Ising model on the breathing pyrochlore lattice, with J₁, J₂ and h

The infinite breathing pyrochlore lattice has sites (0,0,0), (2,2,0), (2,0,2), (0,2,2), repeated with periods (5,5,0), (5,0,5) and (0,5,5), with metric R² = x² + y² + z². Each site has a spin σ = ±1, and H = Σ J σᵢσⱼ − Σ h σᵢ, counting each pair once, with couplings labelled by symmetry class.

class | R² | example | pairs per site
1 | 8 | (0,0,0) to (2,2,0) | 3/2
2 | 18 | (−3,−3,0) to (0,0,0) | 3/2

Bound the ground-state energy per site, E₀, for (J₁, J₂, h) = (2, 1, 2), (1, 1, 5), (2, −1, 5), (2, −1, 1), (−3, 2, 1) and (−3, 1, 2).

With spatial averages M = ⟨σ⟩ and C = ⟨σᵢσⱼ⟩, the energy per site is E = (3/2)J₁C₁ + (3/2)J₂C₂ − hM. An inequality that holds in every state of a small cluster can be averaged over all the cluster's symmetry images. That makes it a linear constraint on these moments in any configuration, periodic or not. Below, a, b, c, … are the values on a cluster's sites, in order, and brackets give the classes of their pairs. Each step adds a constraint that the last optimum violates, and minimizes E again. The steps were picked from a wider search, with the final certificate known.

For (2, 1, 2), E = −2M + 3C₁ + (3/2)C₂. Term by term, E ≥ −13/2 at the moments (M, C₁, C₂) = (1, −1, −1).
On the pair a (0,0,0), b (2,2,0) [in class 1], L₁ = ⟨(1−a)(1−b)⟩ = 1 − 2M + C₁ ≥ 0. It was −2 at the last optimum; now linear programming gives E ≥ −9/2 at (0, −1, −1).
On the equilateral triangle a (0,0,0), b (2,2,0), c (2,0,2) [all pairs in class 1], ⟨(a+b+c)²⟩ = 3 + 6C₁ ≥ 1, as the sum is odd, so L₂ = 1 + 3C₁ ≥ 0. It was −2; now E ≥ −19/6 at (1/3, −1/3, −1).
On (−3,0,−3), (−3,−3,0), (0,0,0) [all pairs in class 2], (a+b+c)² ≥ 1 gives L₃ = 1 + 3C₂ ≥ 0. It was −2; now E ≥ −13/6 at (1/3, −1/3, −1/3).
On the regular tetrahedron a (0,0,0), b (2,2,0), c (2,0,2), d (0,2,2) [all pairs in class 1], ⟨(a+b+c+d−1)²⟩ = 5 − 8M + 12C₁ ≥ 1, so L₄ = 1 − 2M + 3C₁ ≥ 0. It was −2/3; now E ≥ −3/2 at (1/2, 0, −1/3).
The certificate is E + 3/2 = (1/2)L₃ + L₄, in which no term is negative. From above, a search of periodic cells suggests σ = −1 only where y ≡ 2 mod 5 (4-site cell). Per cell 4 of 6 and 4 of 6 pairs are antiparallel, and the moments are (0, −1/3, −1/3), so E₀ = −3/2.
Relative to the ordering energy (a uniformly random configuration’s energy minus this one’s), 3/2, the gap went 333%, 200%, 111%, 44%, 0, and dropping one constraint reopens it to 67% (L₃) or 44% (L₄).

For (1, 1, 5), E = −5M + (3/2)C₁ + (3/2)C₂. With L₁ to L₄, E ≥ −4 at (1, 1, −1/3).
On (−3,−3,0), (0,0,0) [in class 2], L₅ = ⟨(1−a)(1−b)⟩ = 1 − 2M + C₂ ≥ 0. It was −4/3; now E ≥ −5/2 at (1/2, 0, 0).
The certificate is E + 5/2 = (3/4)L₁ + (1/4)L₄ + (3/2)L₅. Take σ = −1 only where x + z ≡ 4 mod 5 (4-site cell). Per cell 3 of 6 and 3 of 6 pairs are antiparallel, which matches the optimum, so E₀ = −5/2.
Relative to the ordering energy, 5/2, the gap went 60%, 0, and dropping one constraint reopens it to 20% (L₁), 6.7% (L₄) or 60% (L₅). For general couplings the multipliers are (3h − 3J₁ − 9J₂)/4 on L₁, (3J₁ + 3J₂ − h)/4 on L₄ and 3J₂/2 on L₅. Varying h alone, the proof holds for 4 ≤ h ≤ 6. Above 6 the structure is beaten by σ = +1 everywhere, with moments (1, 1, 1).

For (2, −1, 5), E = −5M + 3C₁ − (3/2)C₂. With L₁ to L₅, E ≥ −4 at (1/2, 0, 1).
The certificate is E + 4 = (9/4)L₁ + (1/4)L₄ + (3/2)(1 − C₂). Take σ = −1 only at (0,−3,−3), (−3,0,−3), (−3,−3,0), (0,0,0), with periods (10,0,0), (0,10,0), (0,0,10) (16-site cell). Per cell 12 of 24 and 0 of 24 pairs are antiparallel, which matches the optimum, so E₀ = −4.
Relative to the ordering energy, 4, dropping one constraint reopens the gap to 38% (L₁) or 4.2% (L₄). The simpler choice of σ = +1 everywhere has moments (1, 1, 1), so the certificate's nonzero term is L₄ = 2, and it lies (1/4)·2 = 1/2 above the lower bound.

For (2, −1, 1), E = −M + 3C₁ − (3/2)C₂. With L₁ to L₅, E ≥ −5/2 at (0, −1/3, 1).
The certificate is E + 5/2 = (1/2)L₂ + (1/2)L₄ + (3/2)(1 − C₂). Take σ = −1 only where y ≡ 0, 7 mod 10 (8-site cell). Per cell 8 of 12 and 0 of 12 pairs are antiparallel, which matches the optimum, so E₀ = −5/2.
Relative to the ordering energy, 5/2, dropping one constraint reopens the gap to 40% (L₂) or 13% (L₄). As M = (1/2)L₂ − (1/2)L₄, any configuration within ε of E₀ has −ε ≤ M ≤ ε.

For (−3, 2, 1), E = −M − (9/2)C₁ + 3C₂. With L₁ to L₅, E ≥ −35/6 at (1/3, 1, −1/3).
On the regular tetrahedron a (0,−3,−3), b (−3,0,−3), c (−3,−3,0), d (0,0,0) [all pairs in class 2], ⟨(a+b+c+d−1)²⟩ = 5 − 8M + 12C₂ ≥ 1, so L₆ = 1 − 2M + 3C₂ ≥ 0. It was −2/3; now E ≥ −11/2 at (0, 1, −1/3).
The certificate is E + 11/2 = (1/2)L₃ + (1/2)L₆ + (9/2)(1 − C₁). Take σ = −1 only where y ≡ 0 mod 2 (8-site cell). Per cell 0 of 12 and 8 of 12 pairs are antiparallel, which matches the optimum, so E₀ = −11/2.
Relative to the ordering energy, 11/2, the gap went 6.1%, 0, and dropping one constraint reopens it to 18% (L₃) or 6.1% (L₆). For general couplings the multipliers are (J₂ − h)/2 on L₃, h/2 on L₆ and −3J₁/2 on (1 − C₁). Varying h alone, the proof holds for 0 ≤ h ≤ 2. Above 2 the structure is beaten by σ = −1 only at (0,0,0), (2,2,0), (2,0,2), (0,2,2), with periods (10,0,0), (0,10,0), (0,0,10) (16-site cell), with moments (1/2, 1, 0).

For (−3, 1, 2), E = −2M − (9/2)C₁ + (3/2)C₂. With L₁ to L₆, E ≥ −11/2 at (1/2, 1, 0).
The certificate is E + 11/2 = (3/4)L₅ + (1/4)L₆ + (9/2)(1 − C₁). Take σ = −1 only at (0,0,0), (2,2,0), (2,0,2), (0,2,2), with periods (10,0,0), (0,10,0), (0,0,10) (16-site cell). Per cell 0 of 24 and 12 of 24 pairs are antiparallel, which matches the optimum, so E₀ = −11/2.
Relative to the ordering energy, 11/2, dropping one constraint reopens the gap to 9.1% (L₅) or 3.0% (L₆). As C₂ = −(1/2)L₅ + (1/2)L₆, any configuration within ε of E₀ has −(2/3)ε ≤ C₂ ≤ 2ε.

The searches whose results were kept took 0.6 s.